Cutting a C₁₁H₁₁ cation with one hexagon into fragments: lower bounds in the Hubbard model

The neutral parent is C₁₁H₁₁, with the SMILES [CH2]c1ccccc1C=CC=C. Its 11 carbons, numbered in that order, have one π orbital each, and the 11 bonds are 1–2–…–11 and 2–7. The Hamiltonian is H = −t Σ hᵢⱼ + U Σ nᵢ↑nᵢ↓, where hᵢⱼ = Σσ (c†ᵢσ cⱼσ + h.c.) hops along a bond. Here t = 1 and U = 2, so energies are in units of t.

We bound E₀, the lowest energy of this finite lattice model with 10 π electrons, using interacting pieces of at most six atoms.

Bounds are rounded outwards (lower ones down, upper ones up), unless marked “about”. Gaps and percentages come from the printed numbers.

From above, the best determinant found, which breaks spin symmetry with |n↑ − n↓| up to 0.45, gives −9.173 and a Lanczos vector of spin 0 over 213,444 determinants gives E₀ ≤ −9.928, with a hopping energy of −13.0. For a lower bound, put xᵢ = nᵢ − 1 and qᵢ = xᵢ²/2. Since Σxᵢ = −1, the on-site terms equal 2Σqᵢ − 1, and any multiple μ(Σxᵢ + 1) can be subtracted. If H is cut into pieces, E₀ is at least the sum of their lowest eigenvalues, each taken over all electron numbers N and spins S (Anderson's bound).

Start with the bonds. Each term is shared equally among those of the 11 pieces that contain it. Here μ = −1.8, which leaves a constant of 0.8. Like pieces share a row.

piece | how many | N, S | energy ≥
−h₁₂ + 2q₁ + (2/3)q₂ + 1.8x₁ + 0.6x₂ | 1 | 2, 0 | −1.622
−h₂₃ + (2/3)q₂ + q₃ + 0.6x₂ + 0.9x₃ | 3 | 2, 0 | −1.641
−h₂₇ + (2/3)(q₂ + q₇) + 0.6(x₂ + x₇) | 1 | 2, 0 | −1.695
−h₃₄ + q₃ + q₄ + 0.9(x₃ + x₄) | 5 | 2, 0 | −1.562
−h₁₀,₁₁ + q₁₀ + 2q₁₁ + 0.9x₁₀ + 1.8x₁₁ | 1 | 1, 1/2 | −1.620

So E₀ ≥ 0.8 − 1.622 − 3×1.641 − 1.695 − 5×1.562 − 1.620 = −16.870. The pieces' ground states disagree: ⟨q₂⟩ is 0.203 in {2, 3} but 0.217 in {1, 2} (the trial state has 0.198). Moving a little of a term to the piece where it contributes the higher energy raises the sum.

The next table tunes the shares, then adds a free-electron piece that spans the whole graph (its minimum is −Σ|one-electron levels|), and then lets overlapping pieces trade terms Sᵢ·Sⱼ, xᵢxⱼ and longer hops that cancel in the sum. Each entry has its own tuned μ. A piece that lies inside a larger one is dropped. A linking piece is a bond that those rings miss, with its neighbours if that makes at most six.

pieces | how many | atoms in each | equal | tuned | free piece | trades | gap/hopping energy | seconds
bonds | 11 | 2 | −16.860 | −16.709 | −12.390 | −12.390 | 19% | 2.2
stars (an atom and its neighbours) | 9 | 3–4 | −11.621 | −11.099 | −11.003 | −10.808 | 6.8% | 3.5
connected triples | 13 | 3 | −12.375 | −11.909 | −11.273 | −11.093 | 9.0% | 4.6
hexagons with linking pieces | 5 | 4–6 | −11.385 | −10.499 | −10.493 | −10.288 | 2.8% | 9.6
connected sets of four | 17 | 4 | −12.439 | −10.765 | −10.732 | −10.429 | 3.9% | 12
bonds with all their neighbours | 9 | 4–6 | −11.743 | −10.663 | −10.636 | −10.301 | 2.9% | 18

For the hexagons with linking pieces, the three steps remove 61%, 0.4% and 14% of the equal shares' gap. Without the free piece, the tuned bonds do worse than simply dropping U, which gives about −13.74.

Here is a whole certificate on the hexagons with linking pieces, with the shares from the column “tuned” rounded. Here μ = −0.6, which leaves a constant of −0.4. One piece is left with no terms. A piece's slack is its mean in the trial state less its bound.

piece | copies | N, S | energy ≥ | slack
−h₁₂ − 0.6h₂₃ − 0.5h₂₇ + 2q₁ + 1.7q₂ + 0.6x₁ + 0.5x₂ | 1 | tie, 2 to 4 electrons | −1.902 | 0.080
−0.4h₂₃ − 0.1h₂₇ − (h₃₄ + h₄₅ + h₅₆) − 0.5h₆₇ + 0.2q₂ + 2(q₃ + q₄ + q₅) + 1.7q₆ + 0.3q₇ + 0.1x₂ + 0.6(x₃ + x₄ + x₅) + 0.5x₆ + 0.2x₇ | 1 | 6, 0 | −3.661 | 0.159
−0.4h₂₇ − 0.5(h₆₇ + h₈₉) − h₇₈ + 0.1q₂ + 0.3q₆ + 1.7(q₇ + q₈) + 0.4q₉ + 0.1(x₆ + x₉) + 0.4x₇ + 0.3x₈ | 1 | 5, 1/2 | −2.162 | 0.296
−0.5h₈₉ − (h₉,₁₀ + h₁₀,₁₁) + 0.3q₈ + 1.6q₉ + 2(q₁₀ + q₁₁) + 0.3x₈ + 0.5x₉ + 0.6(x₁₀ + x₁₁) | 1 | 3, 1/2 | −2.413 | 0.075

So E₀ ≥ −0.4 − 1.902 − 3.661 − 2.162 − 2.413 = −10.538. The slacks add up to 0.610, which is this certificate's gap, and 49% of that lies in the piece on {2, 6, 7, 8, 9}. The best entry in the table of all the cuts gives −10.288 ≤ E₀ ≤ −9.928.